The first electron miniband of a CdTe/CdMgTe superlattice with five layers in 18.9 nm

At zero in-plane momentum, an electron's envelope u(z) has H = −(d/dz) p (d/dz) + V, with p = (38.1/m) meV nm² for a relative mass m. These model layers repeat without end:

layer | material | d (nm) | V (meV) | m
1 | Cd0.7Mg0.3Te | 1.5 | 360 | 0.12
2 | CdTe | 7 | 0 | 0.1
3 | Cd0.7Mg0.3Te | 1.2 | 360 | 0.12
4 | CdTe | 8 | 0 | 0.1
5 | Cd0.9Mg0.1Te | 1.2 | 120 | 0.11

Enclose miniband 1 for all Bloch vectors, in meV.

All bounds are rounded outwards (lower ones down, upper ones up). Widths, gaps and percentages come from the printed bounds.

A free (Neumann) cut lets u jump, so it can only lower the levels. A hard (Dirichlet) one forces u = 0, and can only raise them. Neither leaves any dependence on the Bloch vector. Cutting all five interfaces leaves boxes with levels V + p(jπ/d)², from j = 0 if free and j = 1 if hard. Here p ≈ 317.5, 381, 317.5, 381, 346.4 and pπ²/d² ≈ 1393, 76.7, 2176, 58.8, 2374. Rounded outwards, the free levels start 0, 0 and the hard ones 59, 77.

Cutting through the middles of layers 1 and 3 leaves two wells.

between layers | lowest free levels ≥ | lowest hard levels ≤
1 and 3 | 33.3 | 53.6
3 and 1 | 26.9, 107.8 | 36.5, 144.9

Sorted, these put miniband 1 in [26.9, 36.5] and miniband 2 above 33.3, which doesn't separate them.

Each level is certified by a count. A layer's solution with end values u and w gives ⟨H − E⟩ = a(u² + w²) − 2buw, where q = √(|E − V|/p), a = pq cot qd and b = pq/sin qd (hyperbolic if E < V). Adding these forms gives an exact Schur complement, a cyclic matrix in which neighbouring interfaces couple by −b (the last by +b if u is antiperiodic). So the levels below E number Σ ⌊qd/π⌋, over layers with E > V, plus that matrix's negative pivots (Wittrick–Williams).

By Floquet theory the bottom of miniband 1 is the first periodic level. At E = 28.7, with p and q unrounded in the later columns:

layer | E − V | q | qd | a | b
1 | −331.3 | 1.0215 | 1.532 | 356.09 | 147.00
2 | 28.7 | 0.2745 | 1.921 | −38.22 | 111.34
3 | −331.3 | 1.0215 | 1.226 | 385.48 | 208.34
4 | 28.7 | 0.2745 | 2.196 | −75.43 | 128.93
5 | −91.3 | 0.5134 | 0.616 | 324.26 | 271.15

From the interface before layer 1, the diagonal is 680.35, 317.87, 347.26, 310.05, 248.83 and the corner entry −271.15. These rounded entries have pivots 680, 286, 304, 167, 2.1, of the same signs as the exact ones, so the count is 0 + 0 = 0 and the bottom is above 28.7.

The top of miniband 1 is the first antiperiodic level. At E = 30.8:

layer | E − V | q | qd | a | b
1 | −329.2 | 1.0183 | 1.527 | 355.28 | 147.32
2 | 30.8 | 0.2843 | 1.990 | −48.31 | 118.61
3 | −329.2 | 1.0183 | 1.222 | 384.78 | 208.65
4 | 30.8 | 0.2843 | 2.275 | −91.95 | 142.09
5 | −89.2 | 0.5075 | 0.609 | 323.46 | 271.54

From the interface before layer 1, the diagonal is 678.74, 306.97, 336.47, 292.83, 231.51 and the corner entry 271.54. These rounded entries have pivots 679, 275, 285, 140, −0.78, of the same signs as the exact ones, so the count is 0 + 1 = 1 and the top is below 30.8.

Bisecting on the same count gives the levels for each choice of cut:

cut at | bottom ≥ | top ≤ | excess over the last row's width | time
every interface | 0 | 59 | 2835% | –
every barrier | 26.9 | 36.5 | 378% | 0.1 s
middle of layer 1 only | 28.75 | 31.04 | 14% | 59 ms on average
middle of layer 2 only | 28.39 | 31.28 | 44% | –
middle of layer 3 only | 27.47 | 34.81 | 265% | –
middle of layer 4 only | 28.2 | 41.8 | 577% | –
middle of layer 5 only | 20.1 | 35.1 | 646% | –
no cut | 28.77 | 30.78 | – | 60 ms

The free cut in layer 3 loses about 1.3 at the bottom. Adding γu² just after it and subtracting γu² just before it changes nothing in the uncut crystal, but makes the bound 28.35 at γ = 38, 28.77 at γ = 76 and 22.23 at γ = 150 meV nm. These γ are chosen from the uncut crystal's edge state, as about half, once and twice its p(du/dz)/u ≈ 75.9 there.

With no cut, the bottom is also at most 28.78 and the top at least 30.77, so the width lies in [1.99, 2.01]. Miniband 2 starts in [42.38, 42.39], so the gap above lies in [11.60, 11.62].